Sturmian bounds for H₆⁵⁺ as a piece of the diamond lattice

Nuclei 1–6, each of charge 1, are fixed at (0,0,3), (1,1,2), (2,0,1), (3,1,0), (4,2,1) and (5,3,0), in units of 1.2/√3. An electron in ℝ³, at distances r₁, …, r₆ from them, has H = −½Δ − 1/r₁ − … − 1/r₆ in atomic units. We enclose its ground energy E.

Bounds are rounded outwards (lower ones down, upper ones up), and the ratios Mv/v up for E's lower bound and down for its upper one. Gaps and percentages of −E come from the printed bounds.

The point group C₂ makes the sites within {1,6}, {2,5} and {3,4} equivalent. The table gives the distances Rᵢⱼ, the potential of the other charges Zⱼ, and ⟨H⟩ (rounded up) in each nucleus's own 1s orbital. Distances, overlaps and matrices are shown rounded, but used unrounded.
site | to 1 | to 2 | to 3 | to 4 | to 5 | to 6 | Σ Zⱼ/Rᵢⱼ | 1s energy
1 | 0 | 1.2 | 1.96 | 3.02 | 3.39 | 4.54 | 2.19 | −2.48
2 | 1.2 | 0 | 1.2 | 1.96 | 2.30 | 3.39 | 2.91 | −3.02
3 | 1.96 | 1.2 | 0 | 1.2 | 1.96 | 3.02 | 3.02 | −3.12
Site 3 gives E ≤ −3.12, and merging all 6 units of charge gives E ≥ −18.

In the inner product of −½Δ + k²/2, k/rᵢ = Σₙ Pᵢₙ/n, where Pᵢₙ projects on the n² Sturmians of shell n about site i (hydrogen orbitals, all with exponent k). So H ≥ −k²/2 exactly when K = Σ ZᵢPᵢₙ/n is at most k (Birman–Schwinger). Past shell N, replacing 1/n by 1/(N+1) raises K and gives a lower bound on E, while replacing it by 0 gives an upper bound. As Σₙ Pᵢₙ = 1, either leaves a finite matrix.

For N = 1, K ≤ 3 + ½Σ ZᵢPᵢ₁, and that sum's nonzero eigenvalues are those of Mᵢⱼ = S(Rᵢⱼ)Zⱼ, with the overlap S(R) = (1+kR)e^(−kR). For a positive v, the top one lies between the least and greatest (Mv)ᵢ/vᵢ (Collatz–Wielandt). At k = 3.6, S(1.2) = 0.071, S(1.96) = 0.0070, S(2.30) = 0.0024 and the rest are under 0.0005. Here are M, with its columns summed over equivalent sites, and a v:
M | 1,6 | 2,5 | 3,4 | v | Mv/v
1 | 1.000 | 0.071 | 0.007 | 1 | 1.079
2 | 0.071 | 1.002 | 0.078 | 1 | 1.151
3 | 0.007 | 0.078 | 1.071 | 1 | 1.156
So K ≤ 3 + 1.156/2 ≤ 3.6, and E ≥ −6.48.
For the upper bound, K ≥ Σ ZᵢPᵢ₁. At k = 1.82, S(1.2) = 0.358, S(1.96) = 0.129, S(2.30) = 0.079, S(3.02) = 0.027, S(3.39) = 0.015 and S(4.54) = 0.0024. Here are M, with its columns summed over equivalent sites, and a v:
M | 1,6 | 2,5 | 3,4 | v | Mv/v
1 | 1.002 | 0.373 | 0.156 | 3 | 1.936
2 | 0.373 | 1.079 | 0.488 | 5 | 1.888
3 | 0.156 | 0.488 | 1.358 | 6 | 1.842
So K reaches 1.842 ≥ 1.82, and E ≤ −1.6562.

More shells, with k tuned, give these bounds in interval arithmetic. Only functions invariant under C₂ are needed, as the ground state is positive.
N | functions | tail 6/(N+1) | lower | upper | gap/(−E) | time
1 | 3 | 3 | −6.38 | −1.70 | 128% | 20 ms
2 | 15 | 2 | −4.34 | −2.51 | 50% | 10 ms
3 | 42 | 3/2 | −3.87 | −3.08 | 22% | 20 ms
4 | 90 | 6/5 | −3.75 | −3.40 | 9.5% | 30 ms
6 | 273 | 6/7 | −3.686 | −3.622 | 1.7% | 70 ms
8 | 612 | 2/3 | −3.677 | −3.655 | 0.60% | 0.3 s
12 | 1950 | 6/13 | −3.6718 | −3.6660 | 0.16% | 4.1 s
From N = 8 to 12 the gap falls like N^−3.3. The upper bound passes site 3's −3.12 by N = 4. An uncertified Ritz calculation in 294 Gaussians gives −3.6696.

A cut only misprices the weight beyond it. Here, uncertified, are the N = 12 trial state's weights ⟨Pᵢₙ⟩ in percent, the Gaussians' ⟨1/rᵢ⟩ = −∂E/∂Zᵢ, and the same derivative of the N = 2 lower bound.
site | n=1 | 2 | 3 | 4 | 5 | 6 | n>6 | ⟨1/rᵢ⟩ | at N=2
1 | 2.4 | 9.1 | 20.8 | 26.1 | 20.3 | 11.0 | 10.3 | 0.472 | 0.868
2 | 18.6 | 27.8 | 28.2 | 16.2 | 5.3 | 1.7 | 2.2 | 0.814 | 1.15
3 | 33.1 | 36.9 | 19.7 | 6.7 | 1.9 | 0.6 | 1.1 | 1.04 | 1.34
So ⟨−½Δ⟩ ≈ −3.670 + 2×0.472 + 2×0.814 + 2×1.04 ≈ 0.98. Cutting only some sites from 8 shells to 2 drops the lower bound from −3.677 to −4.031 for {1,6} (9.7% of −E), −3.794 for {2,5} (3.2%) and −3.731 for {3,4} (1.5%).

Changing the charge of {1,6}, at N = 8:
charge | E
0.25 | [−2.989, −2.977]
0.5 | [−3.214, −3.200]
0.75 | [−3.443, −3.425]
1 | [−3.677, −3.655]
1.25 | [−3.918, −3.891]
1.5 | [−4.175, −4.135]
E is concave in it, with slope −2⟨1/r₁⟩. So the chords from 1 to 0.25 and 1.5 prove 0.44 ≤ ⟨1/r₁⟩ ≤ 0.520.